Lower bounds from smaller clusters, for charges (−1, −2, +3, −1) of masses (2, 2, 1, 1)

Four point charges move in continuous three-dimensional space, with H = Σ pᵢ²/2mᵢ + Σᵢ<ⱼ qᵢqⱼ/rᵢⱼ and ħ = 1. Particles 1 to 4 have charges −1, −2, +3, −1 and masses 2, 2, 1, 1. E is the bottom of the spectrum, at zero total momentum. Labels such as 13 name groups of particles. Bound E by splitting H.

Bounds are rounded outwards (lower ones down, upper ones up). Gaps, and percentages of them, come from the printed numbers.

If H is split into pieces, E is at least the sum of their ground energies. An attraction −g/r with kinetic energy νk²/2, where the momentum k is conjugate to the separation, has the ground energy −g²/(2ν). An isolated pair has ν = 1/mᵢ + 1/mⱼ:
attracting pairs | g | ν | energy alone
13 | 3 | 1.5 | −3
23 | 6 | 1.5 | −12
34 | 3 | 2 | −2.25

Drop the repulsions (12, 14, 24) and divide each particle's kinetic energy equally among its attractions. Rounded down, the pairs get ν₁₃ = ν₂₃ = 5/6; ν₃₄ = 4/3, so E ≥ −½[9/(5/6) + 36/(5/6) + 9/(4/3)] = −30.375. Better, particle 3 gives 0.17 to 13 and 0.83 to 23. Then ν₁₃ = 0.67; ν₂₃ = 1.33; ν₃₄ = 1, and E ≥ −½[9/0.67 + 36/1.33 + 9/1] ≥ −24.751.

At zero total momentum p₁ can be eliminated, and any combination Σcₙpₙ with cⱼ − cᵢ = 1 (and c₁ = 0) is conjugate to the separation of i and j. A semidefinite program picks
k₁₃ = 0.778p₂ + p₃ + 0.668p₄, ν₁₃ = 1.08
k₂₃ = −0.489p₂ + 0.511p₃ − 0.01p₄, ν₂₃ = 1.423
k₃₄ = −0.056p₂ − 0.174p₃ + 0.826p₄, ν₃₄ = 1.491
To three decimals, Σνk² is 0.999p₂² + 1.497p₃² + 1.499p₄² + 0.998p₂·p₃ + 0.999p₂·p₄ + p₃·p₄, and twice the kinetic energy is p₂² + 1.5p₃² + 1.5p₄² + p₂·p₃ + p₂·p₄ + p₃·p₄. Unrounded, the latter minus the former is positive semidefinite. So E ≥ −½[9/1.08 + 36/1.423 + 9/1.491] ≥ −19.835.

A triple can also keep part of a repulsion. Each takes a positive part of the kinetic form, which fixes its three ν (rounded here, with their shares of the isolated values; the rest of each is spent in triples that lack that pair). Its energy is at least inf (hφ)/φ for its Hamiltonian h and any φ > 0 (Barta). Here log φ is a polynomial of 255 terms in compactified distances, and Bernstein expansions verify the infimum. With optimized shares:
123: potential −2.25/r₁₃ − 4.74/r₂₃ + 2/r₁₂, with ν₁₃ = 0.8951 (60%), ν₂₃ = 1.1835 (79%), ν₁₂ = 0.4125 (41%). Its pair 23 alone would have −9.492, and the triple is above −9.6729.
134: potential −0.75/r₁₃ − 0.99/r₃₄ + 1/r₁₄, with ν₁₃ = 0.5429 (36%), ν₃₄ = 0.9459 (47%), ν₁₄ = 0.6241 (42%). Its pair 13 alone would have −0.5181, and the triple is above −0.5215.
234: potential −1.26/r₂₃ − 2.01/r₃₄ + 2/r₂₄, with ν₂₃ = 0.3151 (21%), ν₃₄ = 0.8019 (40%), ν₂₄ = 0.2581 (17%). Its pair 23 alone would have −2.519, and the triple is above −2.5385.
So E ≥ −9.6729 − 0.5215 − 2.5385 ≥ −12.733.

From above, the separately calculated fragments 123 + 4 give E ≤ −12.645, which 200 correlated Gaussians don't improve. Relative to that energy:
pieces | E ≥ | gap | seconds
pairs, equal shares | −30.375 | 140% | –
pairs, tuned shares | −24.751 | 96% | –
pairs, mixed momenta | −19.835 | 57% | 0.04
triples | −12.733 | 0.70% | 80
Thus −12.733 ≤ E ≤ −12.645, from the row for triples. Triples close 99% of the gap that pairs leave.

The rest is uncertified. The triples' own trial energies add up to −12.689, so up to about 50% of their gap comes from bounding them, and the rest from the splitting. With the repulsions dropped, the best triples would give about −19.5. The last column is the loss, relative to |E|, of the best splitting without that triple and its copies.
triple | loss without it
123 | 30%
134 | 3.5%
234 | 19%